Temple's bound for Li₂H₆¹¹⁺ as a piece of the square lattice

Nuclei 1–8, of charges 3, 1, 1, 1, 1, 1, 1, 3, are fixed in the xy plane at (0,0), (0,1), (1,1), (1,2), (2,1), (2,2), (3,2) and (3,3), in units of 0.8. An electron in ℝ³, at distances r₁, …, r₈ from them, has H = −½Δ − 3/r₁ − 1/r₂ − … − 1/r₇ − 3/r₈ in atomic units. We enclose its ground energy E from a trial function's mean ⟨H⟩ and variance σ².

Bounds are rounded outwards (lower ones down, upper ones up), and gaps come from the printed numbers. Each basis's ⟨H⟩ and Eckart's numerator are rounded up, and ρ and Eckart's denominator down.

The point group C₂h makes the sites within {1,8}, {2,7}, {3,6} and {4,5} equivalent. The distances, which the sums use unrounded, are
site | to 1 | to 2 | to 3 | to 4 | to 5 | to 6 | to 7 | to 8 | others' charge/distance, summed | ⟨H⟩ in its 1s orbital
1 | 0 | 0.8 | 1.13 | 1.79 | 1.79 | 2.26 | 2.88 | 3.39 | 4.92 | −9.38
2 | 0.8 | 0 | 0.8 | 1.13 | 1.6 | 1.79 | 2.53 | 2.88 | 8.50 | −6.86
3 | 1.13 | 0.8 | 0 | 0.8 | 0.8 | 1.13 | 1.79 | 2.26 | 9.17 | −7.43
4 | 1.79 | 1.13 | 0.8 | 0 | 1.13 | 0.8 | 1.6 | 1.79 | 8.25 | −7.12

The ground state has no node, so the group leaves it unchanged, and all trial functions below are invariant too. If ρ is at most the next level of that symmetry, then ⟨(H−E)(H−ρ)⟩ ≥ 0, so E ≥ ⟨H⟩ − σ²/(ρ − ⟨H⟩) once ⟨H⟩ < ρ. Birman–Schwinger with N Sturmian shells on each of the 8 sites and a bounded tail certifies these floors under the first three such levels:
N | lowest | second | third | time
2 | −18.1 | −12.4 | −11.5 | 50 ms
4 | −12.3 | −9.39 | −7.29 | 50 ms
6 | −10.7 | −8.98 | −6.33 | 0.1 s
8 | −10.2 | −8.83 | −6.07 | 0.5 s
12 | −9.929 | −8.701 | −5.968 | 5.0 s
So take ρ = −8.71.

As a first trial function u, add up
e^(−0.8rᵢ²) + 10e^(−6rᵢ²) for i = 1,8;
3e^(−6rᵢ²) for i = 2,7;
4e^(−0.8rᵢ²) + 3e^(−6rᵢ²) for i = 3,6;
−2e^(−0.8rᵢ²) + 2e^(−6rᵢ²) for i = 4,5.
With T = −½Δ and V = T − H, normalized u has ⟨T⟩ = 2.733, ⟨V⟩ = 12.295, ‖Tu‖² = 28.0, 2⟨Tu,Vu⟩ = 104.3 and ⟨V²⟩ = 183.4. So ⟨H⟩ is in [−9.563, −9.562] and σ² = ‖Hu‖² − ⟨H⟩² ≈ 28.0 − 104.3 + 183.4 − 91.4, from unrounded integrals, is at most 15.7, which gives E ≥ −9.563 − 15.7/0.852 ≥ −28.0.

Now give each site Gaussians with exponents 0.15×2.5ʲ, j = 0–31 for s, 1–10 for p, 1–6 for d and 2–4 for f, and keep their combinations of that symmetry; the interval integrals take 63 s. Temple uses the Ritz vector, and Lehmann's bound is Temple's maximized over the basis, which grows in j or in angular momentum, whichever gives the smaller σ². The split is the percentage of σ² within 0.05 of a site, from 0.05 to 0.5, and beyond 0.5 (uncertified).
basis | size | ⟨H⟩ | σ² ≤ | split | Temple | Lehmann | its gap/(−E)
s, j≤3 | 16 | −9.510 | 8.74 | 39/52/9 | −20.44 | −14.39 | 50%
sp, j≤3 | 40 | −9.546 | 9.12 | 41/52/7 | −20.46 | −14.03 | 46%
spd, j≤3 | 76 | −9.583 | 10.3 | 43/50/7 | −21.39 | −13.86 | 43%
spd, j≤6 | 148 | −9.831 | 10.4 | 88/12/<1 | −19.11 | −11.35 | 15%
spd, j≤10 | 196 | −9.843 | 2.20 | 99/1/<1 | −11.79 | −10.20 | 3.6%
spd, j≤15 | 216 | −9.8435 | 0.234 | 100/<1/<1 | −10.050 | −9.934 | 0.92%
spd, j≤20 | 236 | −9.8435 | 0.0247 | 95/3/2 | −9.866 | −9.862 | 0.19%
spd, j≤25 | 256 | −9.84351 | 0.00370 | 68/19/13 | −9.8468 | −9.8464 | 0.029%
spd, j≤31 | 280 | −9.843519 | 0.00145 | 19/49/32 | −9.84480 | −9.84449 | 0.0099%
spdf, j≤31 | 328 | −9.843537 | 0.000437 | 43/31/26 | −9.84393 | −9.84387 | 0.0034%
In the last row Temple's bound is 0.000437/1.13 ≈ 0.00039 under ⟨H⟩, and beats the Sturmian floor −9.929.

Raising the top exponent from 139698 to 1.4×10⁷ divides σ² by 9.5 and lifts Temple's bound by 0.18, while the unrounded ⟨H⟩ moves by 6×10⁻⁸. A missing cusp costs variance in proportion to (charge × ψ)² at the site. The best ψ has |ψ| = 1.6 at {1,8}, |ψ| = 0.46 at {2,7}, |ψ| = 0.49 at {3,6} and |ψ| = 0.30 at {4,5}, which, counting every site, predicts shares of 98%, 1%, 1% and <1%; within 0.05 of the sites, the row spd, j≤10 has 98%, 1%, 1% and <1%. In the row spd, j≤6, Lehmann's vector cuts Temple's error, measured from −9.843537, 6.2-fold although only 49% of it is the wanted state; 51% is the last row's second Ritz state, at −8.64.

Leaving out some of the 328 functions moves the two unrounded bounds as follows:
left out | ⟨H⟩ rises by | Lehmann falls by
j>10 | 5.8×10⁻⁵ | 0.35
exponents up to 0.375 | 1.0×10⁻⁵ | 0.00010
p | 0.0013 | 0.047
d | 0.00098 | 0.018
f | 1.8×10⁻⁵ | 0.00062
those on {1,8} | 0.25 | 0.17
those on {2,7} | 0.0046 | 0.24
those on {3,6} | 0.0056 | 0.041
those on {4,5} | 0.0018 | 0.014

The second level's floor from N = 2, −12.4, is under E itself and can't serve as ρ. With ρ = −9.39 from N = 4, Temple's last gap would be 0.00096 in place of 0.00039. Ignoring symmetry, ρ couldn't exceed the first excited level, about −9.689 (uncertified), which would widen the gap at least 7.3-fold. Lehmann's method with two levels under ρ = −5.97 gives E ≥ −9.84364. Its floor for the second level of this symmetry, with the second Ritz value, puts that level in [−8.638387, −8.638299], which is [1.20515, 1.20535] above E. By Eckart's inequality, at most (⟨H⟩ − E)/(ρ − E) ≤ 0.00011/1.13 ≤ 9.8×10⁻⁵ of the last Ritz vector's squared norm lies outside the true state. Altogether −9.84364 ≤ E ≤ −9.843537.